The Neumann gap of a decomino

· A · B ·
· C D E F
· G H · ·
I J · · ·

With ∂ψ/∂n = 0 on the boundary of these 10 unit squares, the continuum −∇² has λ₁ = 0. Bound λ₂. Does the Payne–Weinberger bound for convex regions survive?

Bounds are rounded outwards (lower ones down, upper ones up). Widths come from the printed bounds.

Let m be the mean of ψ on a square. Over adjacent pairs, Σ(m − m′)² ≤ ∫|∇ψ|², and the variance within the squares is at most ∫|∇ψ|²/π². Adding the variances between and within them gives 1/λ₂ ≤ 1/a + 1/π², where a is the gap of the squares' graph Laplacian.

Dropping GH leaves a tree. Join every pair of squares by its path. By Cauchy–Schwarz, 10/a is at most the largest total length of the paths through one link.

link | smaller side | sizes | each side's summed distances to it | total length
CD | ACGIJ | 5, 5 | 7, 6 | 5×5 + 5×7 + 5×6 = 90
CG | GIJ | 3, 7 | 3, 12 | 3×7 + 7×3 + 3×12 = 78
DE | BEF | 3, 7 | 2, 13 | 3×7 + 7×2 + 3×13 = 74
GJ | IJ | 2, 8 | 1, 19 | 2×8 + 8×1 + 2×19 = 62
IJ | I | 1, 9 | 0, 27 | 9 + 27 = 36
BE | B | 1, 9 | 0, 21 | 9 + 21 = 30
EF | F | 1, 9 | 0, 21 | 9 + 21 = 30
AC | A | 1, 9 | 0, 17 | 9 + 17 = 26
DH | H | 1, 9 | 0, 17 | 9 + 17 = 26

So a ≥ 1/9 and λ₂ ≥ 0.109. The full Laplacian has the diagonal (1, 1, 3, 3, 3, 1, 3, 2, 1, 2). With 0.221 taken off it, the pivots are 0.779, 0.779, 1.50, 2.11, 1.02, −0.200, 2.28, 1.92, 0.779, 0.0015. Only F's is negative, so a > 0.221 and λ₂ ≥ 0.216. From above, try a bilinear ψ with these corner values:

  ·  −4  −4  20  19   ·
  ·  −4  −2  13  20  24
  ·  −8  −4   5  20  24
−22 −17 −10  −4   ·   ·
−22 −20 −18   ·   ·   ·

Summed from A to J, ∫|∇ψ|² = (16 + 172 + 112 + 1050 + 886 + 96 + 528 + 684 + 96 + 328)/6 = 1984/3, ∫ψ² = (448 + 11734 + 784 + 840 + 7996 + 17472 + 3684 + 720 + 14808 + 9664)/36 = 34075/18 and ∫ψ = 0. Without its mean, ψ gives λ₂ ≤ 0.350. On triangles of diameter h, Crouzeix–Raviart elements with Liu's correction, and conforming linear ones, give these lower and upper bounds:

h | edges | lower | upper | width/upper | time
1 | 70 | 0.255 | 0.354 | 28% | 9 ms
1/2 | 260 | 0.278 | 0.317 | 12% | 20 ms
1/4 | 1000 | 0.288 | 0.304 | 5.3% | 30 ms
1/8 | 3920 | 0.2931 | 0.2990 | 2.0% | 0.2 s (also bounding λ₃ to λ₆)

The farthest corners are 5 apart across and 3 in height. For a convex region, Payne and Weinberger would give λ₂ ≥ π²/34 = 0.290. Here it happens to hold, since λ₂ ≥ 0.2931.